Building a superpotential for the Lennard-Jones (6,4) potential in four dimensions, one function at a time

In the continuum in four dimensions, H = −∇² + V(r) (ħ = 1, mass ½), with V(r) = 30(2/r⁶ − 3/r⁴). Bound the lowest level E with ℓ = 0 and with ℓ = 2 by factorizing H. Errors are relative to the binding energy.

Bounds are rounded outwards (lower ones down, upper ones up). Errors come from the printed numbers, unless stated otherwise.

For ℓ = 0 and any φ(r), let A = d/dr − 3/(2r) + φ. On reduced radial functions H = A†A + L, where L = V + φ′ + 3φ/r − φ², so E ≥ inf L (Barta), as A†A ≥ 0. If the solution of Au = 0 has a finite norm and energy, it gives the upper bound ⟨L⟩. Maximizing inf L is a convex problem. Of 29 candidate terms, each step adds the one that does best and can be rounded and proved in interval arithmetic, with near ties going to the shorter formula. A few of the others, picked by rank, are compared with it, using unrounded and uncertified optima. The tables give each step's bounds, L at a few radii, and the time to round and prove the lower bound. Errors are measured from the middle of the node count's interval.

1. Alone, r/(25 + r²) leaves an error of 87%. Using r e^(−0.04r²) instead would make it about the same, and using r e^(−0.2r) instead would make it about the same. With φ = 50r/(25 + r²), L = 60/r⁶ − 90/r⁴ + 200/(25 + r²) − 2600r²/(25 + r²)² ≥ −26.2, tightest at r ≈ 1.0.
2. Adding e^(−5r) removes 61% of the error. That gain would be 73% as large with r e^(−5r), 15% with r e^(−r²) and 9.2% with r/√(0.04 + r²). With φ = 46r/(25 + r²) − 363e^(−5r), L = 60/r⁶ − 90/r⁴ + 184/(25 + r²) − 2208r²/(25 + r²)² − 1089e^(−5r)/r + 1815e^(−5r) + 33396r e^(−5r)/(25 + r²) − 131769e^(−10r) ≥ −18.7, tightest at r ≈ 1.0 and 5.4.
3. Adding r e^(−0.25r²) removes 92% of the error. That gain would be 99% as large with r/(4 + r²), 88% with a constant and 76% with 1/r³. With φ = 40.5r/(25 + r²) − 489e^(−5r) + 1.41r e^(−0.25r²), φ′ = −40.5(5 + r)(r − 5)/(25 + r²)² + 2445e^(−5r) + 0.705(2 − r²)e^(−0.25r²) and L ≥ −14.36, tightest at r ≈ 1.2.
4. Adding r e^(−r²) removes 76% of the error. That gain would be 99% as large with 1/r³. With φ = 35r/(25 + r²) − 463e^(−5r) + 2.19r e^(−0.25r²) − 1.52r e^(−r²), φ′ = −35(5 + r)(r − 5)/(25 + r²)² + 2315e^(−5r) + 1.095(2 − r²)e^(−0.25r²) + 1.52(2r² − 1)e^(−r²) and L ≥ −14.08, tightest at r ≈ 0.90, 1.2 and 1.8.

A validated node count gives −13.9921 < E < −13.9920.
step | lower | error | upper | error | L(0.8) | L(1) | L(1.2) | L(1.5) | L(2) | time
1 | −26.2 | 87% | ∞ | – | 14.4 | −26.2 | −21.1 | −13.0 | −10.2 | 30 ms
2 | −18.7 | 34% | ∞ | – | −2.6 | −18.6 | −15.7 | −10.9 | −8.7 | 50 ms
3 | −14.36 | 2.6% | ∞ | – | −14.30 | −13.86 | −14.36 | −13.70 | −12.87 | 0.1 s
4 | −14.08 | 0.63% | ∞ | – | −12.89 | −14.022 | −14.074 | −14.052 | −13.987 | 0.2 s

Refitting without one term multiplies the final unrounded error by 3.0 (r/(25 + r²)), 73 (e^(−5r)), 18 (r e^(−0.25r²)) and 4.2 (r e^(−r²)). At step 3 the dual optimum (uncertified), the lowest-energy distribution that these terms can't rule out, puts probabilities 0.0655, 0.9139 and 0.0206 at r ≈ 0.8063, 1.209 and 5.301. Its ⟨r⟩ ≈ 1.27 and ⟨V⟩ ≈ −20.6 compare with the true 1.23 and −20.5.

For ℓ = 2, L = V + φ′ + 7φ/r − φ².

1. Alone, r/(4 + r²) leaves an error of 95%. Using r e^(−0.5r) instead would make it about the same, and using r e^(−0.25r²) instead would make it about the same. With φ = 17r/(4 + r²), L = 60/r⁶ − 90/r⁴ + 136/(4 + r²) − 323r²/(4 + r²)² ≥ −16.3, tightest at r ≈ 1.1. Here u = r^(7/2) (4 + r²)^(−17/2).
2. Adding r e^(−4r²) removes 83% of the error. That gain would be 69% as large with 1/r³. With φ = 16r/(4 + r²) − 116r e^(−4r²), L = 60/r⁶ − 90/r⁴ + 128/(4 + r²) − 288r²/(4 + r²)² − 928e^(−4r²) + 928r²e^(−4r²) + 3712r²e^(−4r²)/(4 + r²) − 13456r²e^(−8r²) ≥ −9.73, tightest at r ≈ 1.2. Here u = r^(7/2) (4 + r²)⁻⁸ exp(−14.5e^(−4r²)).
3. Adding 1/r³ removes 60% of the error. That gain would be 92% as large with e^(−2r). With φ = 17.97r/(4 + r²) − 79r e^(−4r²) − 1.19/r³, L = 58.5839/r⁶ − 94.76/r⁴ + 42.7686/(r²(4 + r²)) + 143.76/(4 + r²) − 358.8609r²/(4 + r²)² − 188.02e^(−4r²)/r² − 632e^(−4r²) + 632r²e^(−4r²) + 2839.26r²e^(−4r²)/(4 + r²) − 6241r²e^(−8r²) ≥ −8.92, tightest at r ≈ 0.86, 1.2 and 2.7.

A validated node count gives −8.3784 < E < −8.3783.
step | lower | error | upper | error | L(0.8) | L(1) | L(1.3) | L(1.6) | L(2) | time
1 | −16.3 | 95% | 269 | 3310% | 28.86 | −15.72 | −12.04 | −8.64 | −7.88 | 20 ms
2 | −9.73 | 16% | −8.331 | 0.57% | −9.53 | −6.84 | −9.63 | −7.67 | −6.69 | 60 ms
3 | −8.92 | 6.5% | −8.355 | 0.28% | −7.05 | −8.36 | −8.72 | −7.78 | −8.13 | 80 ms

At step 3 the dual optimum (uncertified), the lowest-energy distribution that these terms can't rule out, puts probabilities 0.0891, 0.7379 and 0.1730 at r ≈ 0.8651, 1.202 and 2.710. Its ⟨r⟩ ≈ 1.43 and ⟨V⟩ ≈ −19.0 compare with the true 1.30 and −19.1.